A one-dimensional mixture of three Bose gases and one Fermi gas with contact repulsion

Spinless particles fill an infinite line, with ħ = 1, total density 1 and pair potentials λc δ(x − x′). We bound the ground-state energy per particle, E, at λ = 0.02, 0.2, 1 and 10.

Species | Density | Mass | c with A | c with B | c with C | c with D
A (boson) | 0.2 | 1 | 2 | 1 | 2 | 1
B (boson) | 0.5 | 2 | 1 | 6 | 3 | 2
C (boson) | 0.2 | 5 | 2 | 3 | 3 | 1
D (fermion) | 0.1 | 5 | 1 | 2 | 1 | –

Bounds on E and e(γ) are rounded outwards (lower ones down, upper ones up). Gaps come from the printed numbers.

A Lieb–Liniger gas of density n, inverse mass μ and coupling g has the energy density μn³e(γ)/2, with γ = g/(μn). Here e rises from γ at weak coupling to π²/3, and is enclosed from its integral equation, at the unrounded γ. The lowest state of any symmetry is bosonic, so this is a lower bound for any set of species that share μ and g. Split H into such pieces, where the μ's of those that hold a species add to at most its 1/mass, and the g's of those that hold a pair to at most its λc. The pieces' energies add to a lower bound. Like fermions never meet, so their coupling counts as ∞.

λ | Piece | n | μ | g | γ | e(γ) ≥ | Energy
0.02 | ABCD | 1 | 0.081 | 0.02 | 0.247 | 0.19877 | 0.008050
0.02 | BC | 0.7 | 0.119 | 0.04 | 0.480 | 0.35375 | 0.007220
0.02 | BD | 0.6 | 0.091 | 0.02 | 0.366 | 0.28083 | 0.002760
0.02 | A | 0.2 | 0.919 | 0.02 | 0.109 | 0.094347 | 0.000347
0.02 | B | 0.5 | 0.209 | 0.04 | 0.383 | 0.29168 | 0.003810
0.02 | D | 0.1 | 0.028 | ∞ | ∞ | 3.2898 | 0.000046
So E ≥ 0.02223. Unused coupling: AC 0.02.
0.2 | ABCD | 1 | 0.092 | 0.2 | 2.17 | 1.109 | 0.05101
0.2 | BC | 0.7 | 0.108 | 0.4 | 5.29 | 1.815 | 0.03362
0.2 | BD | 0.6 | 0.108 | 0.2 | 3.09 | 1.374 | 0.01603
0.2 | A | 0.2 | 0.908 | 0.2 | 1.10 | 0.6877 | 0.00250
0.2 | B | 0.5 | 0.192 | 0.4 | 4.17 | 1.618 | 0.01942
So E ≥ 0.1225. Unused coupling: AC 0.2.
1 | ABCD | 1 | 0.15 | 1 | 6.67 | 2.003 | 0.1502
1 | BC | 0.7 | 0.046 | 1.1 | 34.2 | 2.937 | 0.0232
1 | BD | 0.6 | 0.046 | 0.81 | 29.3 | 2.885 | 0.0143
1 | A | 0.2 | 0.85 | 1 | 5.88 | 1.902 | 0.0065
1 | B | 0.5 | 0.258 | 3.09 | 24.0 | 2.805 | 0.0452
1 | C | 0.2 | 0.004 | 0.9 | 1130 | 3.278 | 0.0001
1 | D | 0.1 | 0.004 | ∞ | ∞ | 3.289 | 7×10⁻⁶
So E ≥ 0.239. Unused coupling: AC 1, BC 0.9, BD 0.19.
10 | ABCD | 1 | 0.2 | 5.9 | 29.5 | 2.887 | 0.2887
10 | AB | 0.7 | 0.3 | 4.1 | 19.5 | 2.712 | 0.1395
10 | A | 0.2 | 0.5 | 10 | 100 | 3.162 | 0.0063
So E ≥ 0.434. Unused coupling: AC 14.1, AD 4.1, BB 50, BC 24.1, BD 14.1, CC 24.1, CD 4.1.

From above, a group of species shares one Lieb–Liniger wavefunction, with μ averaged over its particles and g over its pairs. Groups that overlap are independent, and add the mean field λc n n′ for each two of their species. Separate domains divide the line; n is then the density inside one, and its energy is weighted by its share.

λ | Group | Domain (share) | n | μ | g | γ | e(γ) ≤ | Energy
0.02 | A | 1 (1) | 0.2 | 1 | 0.04 | 0.200 | 0.16463 | 0.000659
0.02 | BC | 1 (1) | 0.7 | 29/70 | 111/1225 | 0.312 | 0.24464 | 0.017382
0.02 | D | 1 (1) | 0.1 | 0.2 | ∞ | ∞ | 3.2899 | 0.000329
Mean field adds 0.006400, so E ≤ 0.02477.
0.2 | A | 1 (0.74) | 10/37 | 1 | 0.4 | 1.48 | 0.8542 | 0.00624
0.2 | B | 1 (0.74) | 25/37 | 0.5 | 1.2 | 3.55 | 1.488 | 0.08492
0.2 | C | 2 (0.26) | 10/13 | 0.2 | 0.6 | 3.90 | 1.564 | 0.01851
0.2 | D | 2 (0.26) | 5/13 | 0.2 | ∞ | ∞ | 3.290 | 0.00487
Mean field adds 0.04241, so E ≤ 0.1570.
1 | A | 1 (0.72) | 5/18 | 1 | 2 | 7.20 | 2.065 | 0.0159
1 | B | 1 (0.72) | 25/36 | 0.5 | 6 | 17.3 | 2.651 | 0.1598
1 | C | 2 (0.18) | 10/9 | 0.2 | 3 | 13.5 | 2.510 | 0.0620
1 | D | 3 (0.1) | 1 | 0.2 | ∞ | ∞ | 3.290 | 0.0329
Mean field adds 0.1389, so E ≤ 0.410.
10 | A | 1 (0.25) | 0.8 | 1 | 20 | 25.0 | 2.824 | 0.1807
10 | B | 2 (0.52) | 25/26 | 0.5 | 60 | 125 | 3.187 | 0.3683
10 | C | 3 (0.15) | 4/3 | 0.2 | 30 | 113 | 3.176 | 0.1129
10 | D | 4 (0.08) | 1.25 | 0.2 | ∞ | ∞ | 3.290 | 0.0514
So E ≤ 0.714.

Method | λ = 0.02 | λ = 0.2 | λ = 1 | λ = 10
E ≥, pieces of one species (0.09 s per λ) | 0.01272 | 0.0608 | 0.099 | 0.116
E ≥, pieces of up to two species (0.1 s) | 0.02097 | 0.1125 | 0.205 | 0.280
E ≥, pieces of up to three species (0.2 s) | 0.02197 | 0.1188 | 0.228 | 0.403
E ≥, pieces of up to four species (0.2 s) | 0.02223 | 0.1225 | 0.239 | 0.434
E ≤, all independent | 0.02513 | 0.1849 | 0.720 | 6.317
E ≤, one group | 0.83892 | 0.8390 | 0.839 | 0.839
E ≤, all apart | 0.04318 | 0.2246 | 0.479 | 0.714
E ≤, best grouping | 0.02477 | 0.1570 | 0.410 | 0.714
best gap/upper bound | 10% | 22% | 42% | 39%